Closed walks for free fermions on an infinite chain with bonds up to third neighbours

Each site has one fermion mode, and the number of particles is free. H is the sum of h over all shifts of the site numbers. Enclose the ground-state energy per site, e₀, for
  (a) h = (−2c₁†c₂ − c₁†c₃ − c₁†c₄ + h.c.) + 2c₁†c₁
  (b) h = (−2c₁†c₂ − c₁†c₃ + c₁†c₄ + h.c.)

Bounds, including intermediate ones, are rounded outwards (lower ones down, upper ones up). Percentages come from the rounded numbers as printed.

(a) Let T be the one-particle matrix, with traces per cell. Filling its negative levels gives e₀ = (tr T − S)/2, with S = tr |T|. S is bounded through the traces of powers of T, which are sums over closed walks. Here tr T = 2. Applied to each site's unit vector, T, T² and T³ give the nonzero amplitudes (with × marking repeats)
  site 1: {−2 ×2, −1 ×4, 2}, {−2 ×2, 1 ×2, 2 ×2, 4 ×2, 5 ×2, 16}, {−51 ×2, −35 ×2, −12 ×2, −9 ×4, −7 ×2, −3 ×2, −1 ×2, 3 ×2, 32}
Their squared norms add up to tr T² = 16, tr T⁴ = 356 and tr T⁶ = 9424. By Hölder's inequality, √((tr T²)³/tr T⁴) ≤ S ≤ √(n tr T²) for n sites. That is √(16³/356) ≤ S ≤ √(1·16), or 3.3919 ≤ S ≤ 4.

By the rows' sums of absolute values, every level has a size x between 0 and 10. Sum over the levels a polynomial that is nonnegative there, and whose only odd power is x:
  (x − 4)²(10 − x)(x + 18) = −x⁴ + 228x² − 1568x + 2880, so S ≤ (−356 + 228·16 + 2880)/1568 = 1543/392 ≤ 3.9363
  (x² − 8x + 14)²(x² + 16x + 78) = x⁶ − 86x⁴ + 3788x² − 14336x + 15288, so S ≤ (9424 − 86·356 + 3788·16 + 15288)/14336 = 3419/896 ≤ 3.8159
Finally, e₀ = (2 − S)/2.

Hence −0.9080 ≤ e₀ ≤ −0.6959, a gap of 13% of the upper bound's depth below the spectrum's mean (at 1). A grid of wavevectors gives −0.874 (uncertified).

(b) Here tr T = 0. Applied to each site's unit vector, T, T² and T³ give the nonzero amplitudes
  site 1: {−2 ×2, −1 ×2, 1 ×2}, {−3 ×2, −2 ×2, 1 ×2, 2 ×2, 4 ×2, 12}, {−33 ×2, −21 ×2, −3 ×6, 1 ×2, 11 ×2, 19 ×2}
So tr T² = 12, tr T⁴ = 212 and tr T⁶ = 4080. By Hölder's inequality, √(12³/212) ≤ S ≤ √(1·12), or 2.8549 ≤ S ≤ 3.4642.

Now x ≤ 8:
  (x − 3)²(8 − x)(x + 14) = −x⁴ + 139x² − 726x + 1008, so S ≤ (−212 + 139·12 + 1008)/726 = 112/33 ≤ 3.3940
  (x² − 6x + 7)²(x² + 12x + 43) = x⁶ − 51x⁴ + 1191x² − 3024x + 2107, so S ≤ (4080 − 51·212 + 1191·12 + 2107)/3024 = 1381/432 ≤ 3.1968
  x(x − 4)²(8 − x)(x² + 16x + 72) = −x⁶ + 104x⁴ − 3712x² + 9216x, so S ≥ (4080 − 104·212 + 3712·12)/9216 = 1661/576 ≥ 2.8836
Finally, e₀ = −S/2.

Hence −1.5984 ≤ e₀ ≤ −1.4418, a gap of 11% of the upper bound's depth below the spectrum's mean (at 0). A grid of wavevectors gives −1.547.